Moment hierarchy for the mixed-field Ising antiferromagnet on a modulated simple cubic lattice, J = (0.8, 0.5, 1, 0.5), g = 1, h = 1.2

Spins 1/2 with Pauli matrices X, Y, Z sit on an infinite simple cubic lattice with a periodic pattern of couplings. Its 3D cell has four sites (A1, A2, B1, B2), and A2(−1,0,0) is A2 shifted by (−1,0,0) cells. Each cell's twelve bonds form four symmetry classes:
class 1, J₁ = 0.8: A1–A2, A1–A2(−1,0,0) (making chains)
class 2, J₂ = 0.5: B1–B2, B1–B2(−1,0,0), B1–B2(0,1,0), B1–B2(−1,1,0) (making sheets)
class 3, J₃ = 1: A1–A2(0,1,0), A1–A2(−1,1,0) (making chains)
class 4, J₄ = 0.5: A1–B1, A1–B2(−1,0,−1), A2–B1(0,−1,−1), A2–B2 (making chains)
H = Σ J ZᵢZⱼ − h Σ Xᵢ − g Σ Zᵢ counts each bond once, with g = 1 and h = 1.2. Bound the ground-state energy per site, e.

Bounds and proved ranges are rounded outwards (lower ends down, upper ends up). Gaps and percentages come from the printed numbers.

Let z₁, z₂, z₃, z₄ be the means of ⟨ZZ⟩ over each class, x(A), x(B) those of ⟨X⟩ over each letter's sites and m(A), m(B) those of ⟨Z⟩ over each letter's sites. Then e = 0.4 z₁ + 0.5 z₂ + 0.5 z₃ + 0.5 z₄ − 0.6 x(A) − 0.6 x(B) − 0.5 m(A) − 0.5 m(B). Squares give a first bound. Products are symmetrized, so that anticommuting strings cancel, and a string outside H is bounded by ±1.
Call A1 site 0 and A2, A2(−1,0,0), A2(0,1,0), A2(−1,1,0), B1, B2(−1,0,−1) sites 1 to 6, with T₁ = Z₀Z₁+Z₀Z₂, T₂ = Z₀Z₃+Z₀Z₄, T₃ = Z₀Z₅+Z₀Z₆, T₄ = X₀ and T₅ = Z₀. For V = −1.87 − 0.33 T₁ − 0.42 T₂ − 0.04 T₃ + T₄ + 0.36 T₅,
  0 ≤ V² = 3.4969 + 1.2342 T₁ + 1.5708 T₂ + 0.1496 T₃ − 3.74 T₄ − 1.3464 T₅ + 0.1089 T₁² + 0.2772 T₁T₂ + 0.0264 T₁T₃ − 0.66 T₁T₄ − 0.2376 T₁T₅ + 0.1764 T₂² + 0.0336 T₂T₃ − 0.84 T₂T₄ − 0.3024 T₂T₅ + 0.0016 T₃² − 0.08 T₃T₄ − 0.0288 T₃T₅ + T₄² + 0.72 T₄T₅ + 0.1296 T₅².
On average T₁ = 2z₁, T₂ = 2z₃, T₃ = 2z₄, T₄ = x(A), T₅ = m(A), T₁² ≤ 4, T₁T₂ ≤ 4, T₁T₃ ≤ 4, T₁T₄ = 0, T₁T₅ = 2m(A), T₂² ≤ 4, T₂T₃ ≤ 4, T₂T₄ = 0, T₂T₅ = 2m(A), T₃² ≤ 4, T₃T₄ = 0, T₃T₅ = 2m(B), T₄² = 1, T₄T₅ = 0 and T₅² = 1, so 2.4684 z₁ + 3.1416 z₃ + 0.2992 z₄ − 3.74 x(A) − 2.4264 m(A) − 0.0576 m(B) ≥ −7.1229.
Call B1 site 0 and B2, B2(−1,0,0), B2(0,1,0), B2(−1,1,0), A1, A2(0,1,1) sites 1 to 6, with T₁ = Z₀Z₁+Z₀Z₂+Z₀Z₃+Z₀Z₄, T₂ = Z₀Z₅+Z₀Z₆, T₃ = X₀ and T₄ = Z₀. For V = −1.89 − 0.21 T₁ − 0.38 T₂ + T₃ + 0.55 T₄,
  0 ≤ V² = 3.5721 + 0.7938 T₁ + 1.4364 T₂ − 3.78 T₃ − 2.079 T₄ + 0.0441 T₁² + 0.1596 T₁T₂ − 0.42 T₁T₃ − 0.231 T₁T₄ + 0.1444 T₂² − 0.76 T₂T₃ − 0.418 T₂T₄ + T₃² + 1.1 T₃T₄ + 0.3025 T₄².
On average T₁ = 4z₂, T₂ = 2z₄, T₃ = x(B), T₄ = m(B), T₁² ≤ 16, T₁T₂ ≤ 8, T₁T₃ = 0, T₁T₄ = 4m(B), T₂² ≤ 4, T₂T₃ = 0, T₂T₄ = 2m(A), T₃² = 1, T₃T₄ = 0 and T₄² = 1, so 3.1752 z₂ + 2.8728 z₄ − 3.78 x(B) − 0.836 m(A) − 3.003 m(B) ≥ −7.4346.
Multiplying by 0.1592 and 0.1575 and adding gives e ≥ −2.30492 + R, with the remainder R = 0.00704 z₁ − 0.0001 z₂ − 0.00015 z₃ − 0.0001 z₄ − 0.0046 x(A) − 0.00465 x(B) + 0.01796 m(A) − 0.01786 m(B) (rounded away from zero). Since z₁ ≥ −1, z₂ ≤ 1, z₃ ≤ 1, z₄ ≤ 1, x(A) ≤ 1, x(B) ≤ 1, m(A) ≥ −1 and m(B) ≤ 1, R ≥ −0.05246. So e ≥ −2.3574.

Any state bounds e from above. These repeat a unit along the given cell vectors, perhaps with commuting or disjoint gates on top, so that interval arithmetic can evaluate them on the infinite lattice.
optimized unit | repeated by | e ≤
eight unentangled spins | (1,1,2) (1,0,0) (0,1,0) | −2.1136
eight spins with 24 commuting gates exp(−iθSᶻSᶻ), one a bond, in local axes | (1,1,2) (1,0,0) (0,1,0) | −2.1149
one 16-site cluster | (1,1,2) (1,1,0) (1,−1,0) | −2.1143
one 16-site cluster joined by four 4-site gates | (1,1,2) (1,1,0) (1,−1,0) | −2.1148

The matrix ⟨P†Q⟩ over any list of operators is positive semidefinite in every state. A ground state averaged over symmetries keeps its energy, so entries can be equated under translations and 8 point operations, and many vanish or coincide by spin symmetries and time reversal. Optimizing over the remaining entries, or moments, is a semidefinite program, whose dual certificate is verified in interval arithmetic. Lists are centred on A1 and B1, with 1 included, and reach is the sum of an operator's sites' distances from the centre, in bonds. For example, with A1, A2, A2(0,1,0), B1 as sites 0 to 3, the matrix's real part includes
P \ Q | Z₀ | Z₁ | Z₂ | Z₃ | iY₀
Z₀ | 1 | z₁ | z₃ | z₄ | x(A)
Z₁ | z₁ | 1 | ⟨Z₁Z₂⟩ | ⟨Z₁Z₃⟩ | 0
Z₂ | z₃ | ⟨Z₁Z₂⟩ | 1 | ⟨Z₂Z₃⟩ | 0
Z₃ | z₄ | ⟨Z₁Z₃⟩ | ⟨Z₂Z₃⟩ | 1 | 0
iY₀ | x(A) | 0 | 0 | 0 | 1

rung | operators added (how many at each centre) | moments | e ≥ | relative gap to −2.1149 | seconds
1 | X, Y, Z to reach 1 (21+21); H's own bond strings to reach 1 (6+6) | 97 | −2.1466 | 1.5% | <0.1
2 | X, Y, Z to reach 2 (75+75) | 396 | −2.1302 | 0.72% | 0.2
3 | other Pauli strings on bonds to reach 1 (48+48) | 1082 | −2.1182 | 0.16% | 0.8
4 | X, Y, Z to reach 3 (189+189); H's own bond strings to reach 3 (36+36) | 3446 | −2.1169 | 0.095% | 16

Starting from rung 3's −2.1182, each group of operators is either dropped or extended by one shell, and the extensions' gains were used to choose rung 4:
operators | e ≥ if dropped | next reach (how many) | moments | e ≥ if extended
X, Y, Z | −2.1256 | 3 (189+189) | 2713 | −2.1170
H's own bond strings | −2.1183 | 3 (36+36) | 1711 | −2.1175
other Pauli strings on bonds | −2.1302 | not run | – | –
Dropping other Pauli strings on bonds costs most, 0.012 or 364% of that rung's gap. Of the extensions that were run, that of X, Y, Z gains most, 0.0012 or 36% of that rung's gap.

Rung 4 raises the −2.3574 worked out above to −2.1169, with a separate certificate that isn't printed. So −2.1169 ≤ e ≤ −2.1149. Diagonalizing 16 sites with periods (2,0,0) (1,0,1) (0,2,0) gives an uncertified −1.7483, which the upper bound rules out for the infinite lattice. Minimizing and maximizing a mean under rung 3 and e ≤ −2.1149 bounds it too.
symmetry-averaged mean | rung 4, uncertified | best trial state | proved range
z₁ | −0.916 | −0.919 | −0.945 to −0.877
z₂ | −0.796 | −0.797 | −0.855 to −0.728
z₃ | −0.917 | −0.920 | not run
z₄ | −0.854 | −0.856 | not run
x(A) | 0.285 | 0.278 | not run
x(B) | 0.434 | 0.432 | not run
m(A) | 0.016 | 0.015 | not run
m(B) | 0.055 | 0.054 | 0.025 to 0.089
ZZ on A1–B2 (2 steps) | 0.854 | not run | 0.811 to 0.889
ZZ on A1–A1(1,0,0) (2 steps) | 0.916 | not run | 0.875 to 0.946
ZZ on A1–B1(1,0,0) (3 steps) | −0.852 | not run | −0.889 to −0.805
ZZ on A1–B1(0,1,0) (3 steps) | −0.852 | not run | not run
ZZ on A1–A2(0,0,1) (4 steps) | 0.916 | not run | not run

At other values of h, rung 3 and a state with commuting gates, its repeating unit and angles chosen afresh for each row, give these bounds, beside some of the rung's uncertified means:
h | e ≥ | e ≤ | relative gap | x(A) | x(B) | ZZ on A1–B2
0.45 | −1.9307 | −1.9304 | 0.016% | 0.10 | 0.17 | 0.98
0.7 | −1.9744 | −1.9735 | 0.046% | 0.17 | 0.26 | 0.95
0.95 | −2.0369 | −2.0351 | 0.088% | 0.23 | 0.35 | 0.91
1.45 | −2.2181 | −2.2125 | 0.25% | 0.35 | 0.52 | 0.79
1.7 | −2.3363 | −2.3279 | 0.36% | 0.42 | 0.60 | 0.71
2.2 | −2.6267 | −2.6107 | 0.61% | 0.56 | 0.74 | 0.54